Gap at charge neutrality of a Dirac cone in a square superlattice with plane group p4

In the infinite plane, H = σ·p + U + mσz with p = −i∇ and

U = −0.2 C₁ + 0.4 C₂
m = 0.1 + 0.1 C₃
C₁ = cos x + cos y
C₂ = cos x cos y
C₃ = cos(2x + y) + cos(x − 2y)

The coordinates are the phases of the reciprocal basis vectors b₁ and b₂, the second anticlockwise of the first, and energies are in units of ħ|b₁| times the cone's velocity. Reciprocal vectors G = (h, j) have integer entries, and |G|² = h² + j². Number the bands in order as …, −1, 1, …, continuing from the bare cones. Bound Δ = min E₁(k) − max E₋₁(k).

Bounds, including those on ‖W‖ and |k| below, are rounded outwards (lower ones down, upper ones up). Percentages and bounds on Δ come from the printed numbers.

Subdivision and term-by-term estimates bound the two entries of W = U + mσz: −0.36 ≤ 0.1 − 0.2 C₁ + 0.4 C₂ + 0.1 C₃ ≤ 0.71 and −0.51 ≤ −0.1 − 0.2 C₁ + 0.4 C₂ − 0.1 C₃ ≤ 0.9. So ‖W‖ ≤ 0.9.

H has no lowest level, so a truncated matrix A gives no bound by itself. In the window |E| < 0.69, and for |k| ≤ 0.708, an omitted wave keeps a margin d = |G| − 0.708 − 0.9 − 0.69. If every d is positive, the omitted block of H − E has an inverse between ±1/d, even while W is being switched on. So by the Schur complement, with N states kept, bands −1 and 1 lie between levels N/2 and N/2 + 1 of A − R and the same levels of A + R, where R = Σ W|p⟩⟨p|W/d over the omitted states. A bound counts only if it falls inside the window. Where a coarse search puts the edges:

states | least d | E₋₁ at Γ, in A | certified | E₁ at Γ, in A | certified
18 | (√4 − 0.708) − 1.59 ≈ −0.30 | −0.0773 | no bound | 0.0945 | no bound
42 | (√8 − 0.708) − 1.59 ≈ 0.53 | −0.0719 | [−0.0731, −0.0707] | 0.0914 | [0.0905, 0.0923]
90 | (√16 − 0.708) − 1.59 ≈ 1.70 | −0.07184 | [−0.07185, −0.07183] | 0.09144 | [0.09143, 0.09145]

In A, E₋₁ is too low with 18 states, and E₁ is too high with 18 states. The lattice's symmetries, with the spin turned to match, leave 1/4 of the zone, a triangle with corners Γ = (0, 0), M = (1/2, 1/2) and M′ = (1/2, −1/2).

k | bare cones | E₋₁ | E₁
Γ | 0, 0 | [−0.072, −0.071] | [0.091, 0.092]
(1/2, 0) | −0.50, 0.50 | [−0.421, −0.420] | [0.468, 0.469]
M | −0.71, 0.71 | [−0.513, −0.512] | [0.598, 0.599]

A is affine in k. On a triangle, the top Ritz value of A + R in the centre's states up to band −1 is convex, and so greatest at a corner. Six triangles give E₋₁ ≤ −0.023:

corners | top Ritz value there
Γ, (1/4, 0), (1/4, −1/4) | −0.023, −0.210, −0.298
Γ, (1/4, 1/4), (1/4, 0) | −0.023, −0.298, −0.210
(1/4, −1/4), (1/2, 0), M′ | −0.309, −0.365, −0.481
(1/4, 0), (1/4, 1/4), (1/2, 0) | −0.226, −0.274, −0.408
(1/4, 0), (1/2, 0), (1/4, −1/4) | −0.226, −0.408, −0.274
(1/4, 1/4), M, (1/2, 0) | −0.309, −0.481, −0.365

For E₁, add to A − R a large multiple of the projector on the centre's states up to band −1. By its rank, the least eigenvalue is still at most the level that bounds E₁. That is concave, and so least at a corner. Six triangles give E₁ ≥ 0.042:

corners | least eigenvalue there
Γ, (1/4, 0), (1/4, −1/4) | 0.042, 0.232, 0.321
Γ, (1/4, 1/4), (1/4, 0) | 0.042, 0.321, 0.232
(1/4, −1/4), (1/2, 0), M′ | 0.332, 0.406, 0.554
(1/4, 0), (1/4, 1/4), (1/2, 0) | 0.248, 0.297, 0.455
(1/4, 0), (1/2, 0), (1/4, −1/4) | 0.248, 0.455, 0.297
(1/4, 1/4), M, (1/2, 0) | 0.332, 0.554, 0.405

Conversely, E₋₁ ≥ −0.071845 at Γ and E₁ ≤ 0.091441 there too, so Δ ≤ 0.163286. The slack is the distance to that, as a share of its size. Now bisect the worst cell repeatedly, each half keeping its parent's bound if that is better.

triangles | max E₋₁ ≤ | min E₁ ≥ | Δ ≥ | slack | time
6 + 6 | −0.023 | 0.042 | 0.065 | 60% | 0.2 s
24 + 24 | −0.07147 | 0.09107 | 0.16254 | 0.46% | 0.98 s
100 + 100 | −0.071834 | 0.091434 | 0.163268 | 0.011% | 3.6 s

So 0.163268 ≤ Δ ≤ 0.163286. Discarding the cells whose bounds rule them out puts the maximum within 0.0028 of Γ and the minimum within 0.002 of Γ, up to symmetry.